Bose–Bose mixture on the three-dimensional Lieb lattice at filling 1/2 + 1/2

Each site of the infinite three-dimensional Lieb lattice (A sites at the corners of cubes and B sites on their edges) holds any number of bosons a and b, with n = n_a + n_b. An A site (1/4 of all) has 6 neighbours, and a B site has 2 neighbours.
H = −Σ_⟨ij⟩ K_ij + Σ u_i, with K_ij = a_i†a_j + b_i†b_j + h.c. and u = 5n_a(n_a − 1) + 10n_b(n_b − 1) − (5/2)n_a n_b.
Bound e, the lowest energy per site at mean density ⟨n_a⟩ = 1/2 and ⟨n_b⟩ = 1/2.

Bounds and percentage ranges are rounded outwards (lower ends down, upper ends up), and the tail's coefficients down. Gaps and other percentages come from the printed numbers.

Anderson's bound writes H as a sum of overlapping cluster Hamiltonians h, each at least its lowest level. A chemical potential handles the density: replacing u by v = u + 1.5n_a + 1.3n_b shifts e by 1.4. Each h conserves N = Σ n, so small N can be diagonalized (levels at or near the minimum are rounded down, to certified floors). For the tail of large N, h is bounded by a sum of one-site floors, since ±K_ij ≤ n_i + n_j, and minimizing over the composition gives u ≥ (155/56)n² − 5n_a − 10n_b. Of the coefficients of n_a and n_b, the lower is used for n.
A bond, from A to B, has h = −K₁₂ + (1/6)v₁ + ½v₂. On |0, ab⟩, |b, a⟩, |a, b⟩, |ab, 0⟩ it is [0.15, −1, −1, 0; −1, 29/30, 0, −1; −1, 0, 0.9, −1; 0, −1, −1, 0.05]. For N = 0…5 the lowest levels, with their (N_a, N_b), are 0, −0.59 (0, 1), −1.5274 (1, 1), −1.506 (2, 1), −1.492 (2, 2), −0.493 (3, 2), and none is below 1.791 from there to N = 9. For whole n the floor is (155/336)n² − 2.45n ≥ 3n − 16.093 on A and (155/112)n² − 5.35n ≥ 3n − 12.595 on B, so h ≥ 3N − 28.688, which is at least 1.312 from N = 10 on. So e ≥ −1.4 + 3/2 × (−1.5274) ≥ −3.692.

Trial states bound e from above. The best Gutzwiller product of one-site states that was found has probabilities P(0), P(1), … ≈ 0.185, 0.398, 0.354, 0.059, 0.004, <0.001, … with |⟨a⟩| = 0.75 and |⟨b⟩| = 0.64 on A, and 0.367, 0.377, 0.246, 0.010, <0.001, … with |⟨a⟩| = 0.58 and |⟨b⟩| = 0.54 on B. From its unrounded amplitudes, on-site energy −0.3289 and hopping −2.3338 give e ≤ −2.662. Products of clusters of 2 and 1 sites, holding 1/6 of the bonds, give −2.681.

In the table, a cluster's bonds first have equal weights within a class, each with its share of its ends. Then each u, n_a, n_b and bond gets its own weight. The chemical potential is optimized for every entry. Sectors up to the listed N are certified one by one, on symmetric states, which hold the lowest level by Perron–Frobenius. Gaps from the reweighted bounds to −2.681 are relative to T = 2.35, the size of the hopping energy in the cluster product.
clusters | sites | N ≤ | states in the largest sector | e ≥ (equal) | e ≥ (reweighted) | gap | seconds
bonds | 2 | 18 | 100 | −3.691 | −3.691 | 43% | 1
pairs of adjacent bonds | 3, 3 | 16 | 1025 | −3.308 | −3.281 | 26% | 10

Once averaged over the lattice's symmetries, a state has the same ⟨n⟩, ⟨u⟩ and ⟨K⟩ throughout each class, and reweighting exploits that. The optimum of the equally weighted pairs of adjacent bonds has these uncertified averages:
part | averages | its best share of the class's u or K
α: 1 A site of degree 2 | ⟨n⟩ = 1.35, ⟨u⟩ = −0.40 | 0.60
β: 2 B sites of degree 1 | ⟨n⟩ = 0.82, ⟨u⟩ = −0.53 | 0.41
2 bonds α–β | ⟨K⟩ = 1.80 | 0.51
γ: 1 B site of degree 2 | ⟨n⟩ = 0.87, ⟨u⟩ = −0.44 | 0.59
δ: 2 A sites of degree 1 | ⟨n⟩ = 1.56, ⟨u⟩ = −0.74 | 0.40
2 bonds γ–δ | ⟨K⟩ = 1.94 | 0.49
After reweighting, ⟨u⟩ = −0.49 on A sites, ⟨u⟩ = −0.48 on B sites and ⟨K⟩ = 1.87 on bonds. Leaving the weights of n, of u or of the bonds unoptimized gives −3.285, −3.289 or −3.281. With all weights free, also making equivalent sites agree on every P(n) up to n = 4 gives −3.274. Thus −3.274 ≤ e ≤ −2.681, and the Gutzwiller bound is too high by 0.80% to 27% of T.

With the hopping scaled by s, using reweighted bonds:
s | e ≥ | Gutzwiller e ≤
1/4 | −1.602 | −1.288
1/2 | −2.251 | −1.629
3/4 | −2.961 | −2.108
5/4 | −4.440 | −3.270
3/2 | −5.209 | −3.917
2 | −6.787 | −5.301
As e is concave in s, the true hopping energy at s = 1 is at least (−6.787 + 2.681)/1 = −4.106 and at most (−2.681 + 1.602)/0.75 < −1.438.